The order of the low levels of HeH₄⁴⁺ (flat bow tie, R = 2 bohr)

Two electrons move in the continuum around fixed nuclei: the equilateral triangles He–H(1)–H(2) and He–H(3)–H(4), of side R, point in opposite directions from He, in one plane, with H(1) on the same side as H(3), where R = 2. In atomic units Ĥ = h₁ + h₂ + 1/r₁₂, with h = −∇²/2 − 2/r_He − 1/r_H(1) − 1/r_H(2) − 1/r_H(3) − 1/r_H(4). Energies omit the nuclear repulsion, 2·1/2 + 4·2/2 + 2·1/3.464 + 2·1/4 ≈ 6.077. The point group is D2h, with He at (0, 0, 0) and H(1) at (−1.73, 1.00, 0) and the others placed by symmetry. Levels are numbered 1¹Ag, 2¹Ag, … in each sector. How much of their order can be proved?

Bounds are rounded outwards (lower ones down, upper ones up). Gaps come from the printed numbers.

The states of h below −0.76 are counted by the eigenvalues above 1 of its Birman–Schwinger kernel. Expanding that in 1925 Sturmians, with a bound on the rest, shows that eigenvalue number 34 is at most 0.985, so there are only 33: 9×ag + 5×b₃u + 6×b₂u + 5×b₁u + 3×b₁g + 2×b₂g + 2×b₃g + au. Gaussian orbitals |i⟩ approximate those, and b₃u + b₁g + ag + b₂u more allow for correlation. Bounds on their residuals prove h ≥ Σ eᵢ|i⟩⟨i| − 0.76(1 − P), where P projects on all 37. These are the main ones used below, with their radius about the centre of charge, their mean inverse distance from each kind of centre (which shows where they sit) and their e:

orbital | √⟨r²⟩ | ⟨1/r_He⟩ | ⟨1/r_H(1)⟩ | e
1ag | 0.875 | 1.99 | 0.51 | −4.012
1b₃u | 1.92 | 0.63 | 0.61 | −2.698
2ag | 2.15 | 0.76 | 0.59 | −2.425
1b₂u | 1.93 | 0.64 | 0.53 | −2.362
1b₁u | 1.9 | 0.69 | 0.43 | −2.106
1b₁g | 2.3 | 0.49 | 0.60 | −2.026
3ag | 2.5 | 0.53 | 0.41 | −1.666
1b₂g | 2.6 | 0.45 | 0.41 | −1.569
2b₃u | 3.0 | 0.52 | 0.42 | −1.483
4ag | 2.7 | 0.44 | 0.37 | −1.440
2b₂u | 2.6 | 0.53 | 0.49 | −1.436
1b₃g | 2.7 | 0.43 | 0.36 | −1.425

Without repulsion a configuration has its bare energy, the sum of its e. A state with an electron outside P is only known to lie above −4.012 − 0.76 = −4.772, a ceiling on every bound from these orbitals. Bazley's projection restores part of the repulsion: by Cauchy–Schwarz, 1/r₁₂ is at least the operator that is (Q r₁₂ Q)⁻¹ on a set Q of configurations and 0 elsewhere, so that replacement lowers every level. Here Q holds all 1369 products, and the true Ĥ in the same space gives upper bounds (48 s). Each gap is relative to the level's distance below the one-electron ion at −4.008.

level | leading configuration (uncertified) | its bare energy | lower | upper | gap
1¹Ag | (1ag)² 92% | −4.012 − 4.012 = −8.024 | −7.016 | −6.921 | 3.3%
1³B₃u | 1ag 1b₃u 98% | −4.012 − 2.698 = −6.710 | −6.197 | −6.179 | 0.83%
1¹B₃u | 1ag 1b₃u 96% | −4.012 − 2.698 = −6.710 | −6.119 | −6.085 | 1.6%
1³Ag | 1ag 2ag 98% | −4.012 − 2.425 = −6.437 | −5.958 | −5.934 | 1.2%
1³B₂u | 1ag 1b₂u 97% | −4.012 − 2.362 = −6.374 | −5.859 | −5.837 | 1.2%
2¹Ag | 1ag 2ag 87% | −4.012 − 2.425 = −6.437 | −5.840 | −5.765 | 4.3%
1¹B₂u | 1ag 1b₂u 94% | −4.012 − 2.362 = −6.374 | −5.800 | −5.760 | 2.3%
1³B₁g | 1ag 1b₁g 98% | −4.012 − 2.026 = −6.038 | −5.591 | −5.567 | 1.5%
1³B₁u | 1ag 1b₁u 96% | −4.012 − 2.106 = −6.118 | −5.590 | −5.562 | 1.8%
1¹B₁g | 1ag 1b₁g 97% | −4.012 − 2.026 = −6.038 | −5.587 | −5.558 | 1.9%
1¹B₁u | 1ag 1b₁u 91% | −4.012 − 2.106 = −6.118 | −5.530 | −5.478 | 3.5%
2³Ag | 1ag 3ag 96% | −4.012 − 1.666 = −5.678 | −5.257 | −5.236 | 1.7%
3¹Ag | 1ag 3ag 89% | −4.012 − 1.666 = −5.678 | −5.238 | −5.212 | 2.2%
1³B₂g | 1ag 1b₂g 96% | −4.012 − 1.569 = −5.581 | −5.182 | −5.157 | 2.2%
1¹B₂g | 1ag 1b₂g 95% | −4.012 − 1.569 = −5.581 | −5.179 | −5.152 | 2.4%
2³B₃u | 1ag 2b₃u 90% | −4.012 − 1.483 = −5.495 | −5.106 | −5.086 | 1.9%
2¹B₃u | 1ag 2b₃u 80% | −4.012 − 1.483 = −5.495 | −5.072 | −5.034 | 3.7%
3³Ag | 1ag 4ag 93% | −4.012 − 1.440 = −5.452 | −5.069 | −5.044 | 2.4%
4¹Ag | 1ag 4ag 91% | −4.012 − 1.440 = −5.452 | −5.066 | −5.041 | 2.4%
1³B₃g | 1ag 1b₃g 95% | −4.012 − 1.425 = −5.437 | −5.055 | −5.033 | 2.1%
1¹B₃g | 1ag 1b₃g 94% | −4.012 − 1.425 = −5.437 | −5.053 | −5.029 | 2.4%
2³B₂u | 1ag 2b₂u 93% | −4.012 − 1.436 = −5.448 | −5.018 | −4.996 | 2.2%

The same calculation puts every other level at −4.993 or above, so exactly 11·1 + 11·3 = 44 states lie lower, counting each level's spin and spatial degeneracy. The proved order is 1¹Ag < 1³B₃u < 1¹B₃u < 1³Ag < {1³B₂u, 2¹Ag, 1¹B₂u} < {1³B₁g, 1³B₁u, 1¹B₁g} < 1¹B₁u < {2³Ag, 3¹Ag} < {1³B₂g, 1¹B₂g} < 2³B₃u < {2¹B₃u, 3³Ag, 4¹Ag, 1³B₃g, 1¹B₃g} < 2³B₂u, with chains of overlapping enclosures in braces. Within braces, 1³B₂u lies below 1¹B₂u. Repulsion puts 1¹B₁g below 1¹B₁u, although 1ag 1b₁g starts 0.080 above 1ag 1b₁u.

Separate Temple–Lehmann bounds with correlated Gaussians narrow 1¹Ag to [−6.9334276, −6.9333855], 1³B₃u to [−6.1812776, −6.1811918] and 1¹B₃u to [−6.090807, −6.090668].

Where one configuration makes up at least half of both a triplet and a singlet of the same symmetry, the best of these enclosures test Hund's rule. The means are those of the pure configuration in each spin:

configuration | levels | ⟨r₁₂⟩ | ⟨1/r₁₂⟩ | singlet − triplet | lower level
1ag 1b₃u | 1³B₃u, 1¹B₃u | 2.10, 1.84 | 0.548, 0.676 | [0.0903848, 0.0906096] | triplet
1ag 2ag | 1³Ag, 2¹Ag | 2.21, 2.12 | 0.510, 0.686 | [0.094, 0.193] | triplet
1ag 1b₂u | 1³B₂u, 1¹B₂u | 2.08, 1.88 | 0.558, 0.674 | [0.037, 0.099] | triplet
1ag 1b₁g | 1³B₁g, 1¹B₁g | 2.35, 2.34 | 0.477, 0.498 | [−0.020, 0.033] | undecided
1ag 1b₁u | 1³B₁u, 1¹B₁u | 2.01, 1.81 | 0.584, 0.715 | [0.032, 0.112] | triplet
1ag 3ag | 2³Ag, 3¹Ag | 2.49, 2.47 | 0.461, 0.507 | [−0.002, 0.045] | undecided
1ag 1b₂g | 1³B₂g, 1¹B₂g | 2.60, 2.59 | 0.441, 0.455 | [−0.022, 0.030] | undecided
1ag 2b₃u | 2³B₃u, 2¹B₃u | 2.89, 2.82 | 0.445, 0.533 | [0.014, 0.072] | triplet
1ag 4ag | 3³Ag, 4¹Ag | 2.69, 2.68 | 0.427, 0.441 | [−0.022, 0.028] | undecided
1ag 1b₃g | 1³B₃g, 1¹B₃g | 2.71, 2.70 | 0.424, 0.435 | [−0.020, 0.026] | undecided